The spatial extent of phosphine oxide from energy bounds alone

Phosphine oxide, H₃PO, has P–O in that order along the threefold axis z, and one H in the yz plane. It has P–H = 1.43 Å, P–O = 1.49 Å and ∠HPO = 118°. Ĥ is the Coulomb Hamiltonian of 12 electrons (14 more are frozen) in 9 orbitals: 6a₁² 2e⁴ 7a₁² 3e⁴ of Hartree–Fock (RHF) in cc-pVDZ, and the lowest 3 of the 4 virtual combinations closest to the STO-3G space. Its rounded integrals define a finite-basis problem, not the continuum one. Energies are in mEh, with totals counted from E(RHF) = −417.321 Eh. The Fock levels are 6a₁ −861 (52% on P), 2e −600 (44% on P), 7a₁ −554 (74% on O), 3e −434 (76% on O), 8a₁ 381 (48% on H) and 4e 419 (56% on P). Percentages are uncertified weights of orbitals on sets of like atoms and, below, of vectors in excitations i → a of the RHF determinant (only the largest are listed).

ψ is the lowest of 1292 ¹A′ states (in Cs), and A is the spatial extent, Σr² over the 12 active electrons, about the centre of nuclear charge (in a₀²). Operators are projected on these states. Enclose ⟨A⟩ in ψ from the concavity of the lowest energy of Ĥ + λA, using a sharp floor under the second level and these trial states, found anew at each λ in fixed orbitals: configuration interaction truncated by excitation rank. Bounds are rounded outwards. Widths are taken from the printed bounds; other table entries, intermediate steps and diagnostics use unrounded values.

As exceptions, the worked example's bounds on ⟨A⟩, its δ, each λ* and ratios quoted in the text come from the printed numbers. The Ritz bound U is rounded up, and Temple's L down.

Shell by shell, RHF gives 2×7.333 (6a₁) + 4×8.002 (2e) + 2×7.303 (7a₁) + 4×7.593 (3e) ≈ 91.65. A's spectrum lies between A₋ = 65.6 and A₊ = 112.9. With ψ as a trial state, the lowest ¹A′ level of Ĥ + λ(A − 91.7) obeys E₀(λ) ≤ E₀(0) + λ(⟨A⟩ − 91.7). So ⟨A⟩ is enclosed by a Ritz bound U ≥ E₀(0) and Temple's L = E − σ²/(β − E) ≤ E₀(±λ), where E and σ are a trial state's mean energy and spread. β is the second level (at λ = 0, 80% 3e → 8a₁) rounded down, and is proved by an untimed Cholesky factorization after lifting the lowest state. λ is in mEh per a₀².

CISDT (394 functions) has U = −48.53. At λ = 10, L = −58.324 − 49.680²/(438 + 58.324) ≈ −63.30, so ⟨A⟩ ≥ 91.7 + (−63.30 + 48.53)/10 ≈ 90.2. At λ = −10, L = −54.677 − 45.146²/(428 + 54.677) ≈ −58.90, so ⟨A⟩ ≤ 91.7 + (−48.53 + 58.90)/10 ≈ 92.8.
λ | E | σ | β | L | ⟨A⟩
−50 | −229.09 | 36.9 | 206 | −232.22 | ≤ 95.4
−20 | −76.35 | 38.9 | 397 | −79.55 | ≤ 93.3
−10 | −54.68 | 45.1 | 428 | −58.90 | ≤ 92.8
−5 | −49.64 | 47.7 | 437 | −54.32 | ≤ 92.9
−2 | −48.50 | 48.8 | 441 | −53.38 | ≤ 94.2
0 | −48.54 | 49.4 | 442 | −53.52 | –
2 | −49.21 | 49.8 | 443 | −54.26 | ≥ 88.8
5 | −51.42 | 50.1 | 443 | −56.50 | ≥ 90.1
10 | −58.32 | 49.7 | 438 | −63.30 | ≥ 90.2
20 | −84.21 | 46.3 | 416 | −88.51 | ≥ 89.7
50 | −257.72 | 46.2 | 254 | −261.90 | ≥ 87.4

Summed over excited states, the uncertified curvature −E₀″(0) is χ = 2×3.50²/684 (48% 7a₁ → 8a₁) + 2×3.86²/757 (76% 2e → 4e) + 2×5.31²/884 (48% 6a₁ → 8a₁) + 2×1.63²/973 (28% 3e² → 4e²) + … ≈ 0.158. If the uncertainty δ = U − L(0) = 4.99 and χ stayed constant, ±λ would give a width of 2δ/λ + χλ, which is least, 2.5, at λ* = √(9.98/0.158) ≈ 7.9. Of the actual 2.6, rounding aside, about 63% comes from curvature, 30% from the errors of L and the rest from the error of U.

For each trial space, trying round λ in a range set by λ*, the excitation gap and A's spread, and with the width in units of 0.139, the distance from RHF's 91.652 to the uncertified true 91.513:
trial | dimension | ms each | δ | λ* | best λ tried | lower | upper | width
RHF | 1 | <0.1 | 160 | 45 | ±20 | 79 | 105 | 190
CISD | 102 | 0.7 | 12 | 12 | ±10 | 89.3 | 93.8 | 32
CISDT | 394 | 6 | 5.0 | 7.9 | ±10 | 90.2 | 92.8 | 19
CISDTQ | 879 | 55 | 0.17 | 1.5 | ±2 | 91.27 | 91.76 | 3.5
CISDTQ5 | 1197 | 140 | 0.027 | 0.58 | ±0.5 | 91.41 | 91.61 | 1.4

From CISDT to CISDTQ5, δ shrinks 190-fold and the width 13-fold. The RHF value, 91.652, is first excluded by CISDTQ5, and that proves that correlation in this space lowers ⟨A⟩ by 0.04 to 0.25 a₀². Of the uncertified shift, −0.139, changes of occupation (chiefly 6a₁ −0.010, 2e −0.029, 3e −0.027, 8a₁ +0.026 and 4e +0.046) supply 0.022. The other −0.161 is off-diagonal, A_pq times the density matrix, with its largest terms from 2e–4e (4×3.30×(−0.0146) ≈ −0.19), 3e–4e (4×1.75×0.0199 ≈ 0.14) and 6a₁–8a₁ (2×3.56×(−0.0102) ≈ −0.073).

Varying P–O, with new orbitals but λ kept near its best value above, CISDTQ5 gives:
P–O | RHF value | β − U | δ | λ | lower | upper
1.30 Å | 85.33 | 564 | 0.021 | ±0.5 | 85.15 | 85.32
1.49 Å | 91.65 | 491 | 0.027 | ±0.5 | 91.41 | 91.61
1.70 Å | 98.95 | 343 | 0.040 | ±0.5 | 98.58 | 98.83
2.00 Å | 109.94 | 164 | 0.12 | ±1 | 109.68 | 110.12
2.40 Å | 127.18 | 52 | 0.54 | ±2 | 126.6 | 127.7

So ⟨A⟩ rises at each step from 1.30 Å to 2.40 Å.